Temple and Schur bounds for Ni₄ as a cubane

All 4 sites are Ni²⁺ (s = 1). H = Σ J Sᵢ·Sⱼ over 6 bonds (model values, cm⁻¹):
J = 10 on 2–3
J = 8 on 1–3, 1–4, 2–4, 3–4
J = 7 on 1–2
Bound E(S), the lowest energy of total spin S, and find the ground state's spin.

Bounds are rounded outwards (lower ones down, upper ones up), and the squared elements w and the terms of Schur's sum are rounded up. Errors and differences come from the printed numbers.

With S(…) summing spins, H is H₀ = 10 S₂·S₃ + 7 S₁·S(2,3) + 8 S(1,2,3)·S₄ plus V = S₁·S₃. If S(2,3) and S(1,2,3) have spins a and b, H₀ has Kambe's levels ε = 1.5 a(a+1) − 0.5 b(b+1) + 4 S(S+1) − 35. Also S₁·S₃ ≥ −1×(1 + 1) = −2.

By Weyl, a sector's nth level is at least its nth ε − 2; ρ is this bound for n = 2. Its first Kambe state has ⟨H⟩ = η ≥ E, where each bond of V adds J × projection factors × the dot product of the groups it joins. V's squared elements w to other states follow from 6j symbols, and only nonzero ones are listed. Temple gives E ≥ η − Σw/(ρ − η) if η < ρ. The Schur complement gives E ≥ L if L < ρ and Σ w/(ε − 2 − L) ≤ η − L.

S = 0, 3 multiplets: (a, b) = (0, 1) at ε = −36, (1, 1) at −33, (2, 1) at −27.
  η = −36 + 0 = −36, and ρ = −35.
  To (1, 1) at −33: w < 1.3334
  Temple: E ≥ −36 − 1.3334/1 ≥ −37.334.
  Schur: L = −36.759 works, as 1.3334/1.759 ≤ 0.75805 ≤ 0.759.

S = 1, 6 multiplets: (a, b) = (0, 1) at ε = −28, (1, 2) at −27, (1, 1) at −25, (1, 0) at −24, …
  η = −28 + 0 = −28, and ρ = −29.
  To (1, 1) at −25: w < 1.334
  Temple fails, as η ≥ ρ.
  Schur: L = −29.001 works, as 1.334/2.001 ≤ 0.6667 ≤ 1.001. Only L < ρ stops L from rising, although V doesn't couple the first state to the second.

Diagonalization certifies −36.45876 ≤ E(0) ≤ −36.45875. Errors from that upper end, relative to η − E ≈ −36 + 36.45875 = 0.45875, with Schur and Ritz keeping the lowest Kambe states exactly:
  Weyl: ≥ −38 (336%)
  Temple: ≥ −37.334 (191%)
  1 state: ≥ −36.759 (65%), ≤ −36 (100%)
  2 states: ≥ −36.45924 (0.11%), ≤ −36.4517 (1.5%)
With the true second level, about −33.1261, in place of ρ, Temple's formula would give −36 − 1.3334/2.8739 ≈ −36.4640, an error of 1.1%.

For other spins Weyl gives E(2) ≥ −14 from (0, 1), E(3) ≥ 11 from (1, 2), E(4) ≥ 46 from (2, 3). So S = 0 is lowest, by between −29.001 + 36.45875 = 7.45775 and −28 + 36.45876 = 8.45876 cm⁻¹.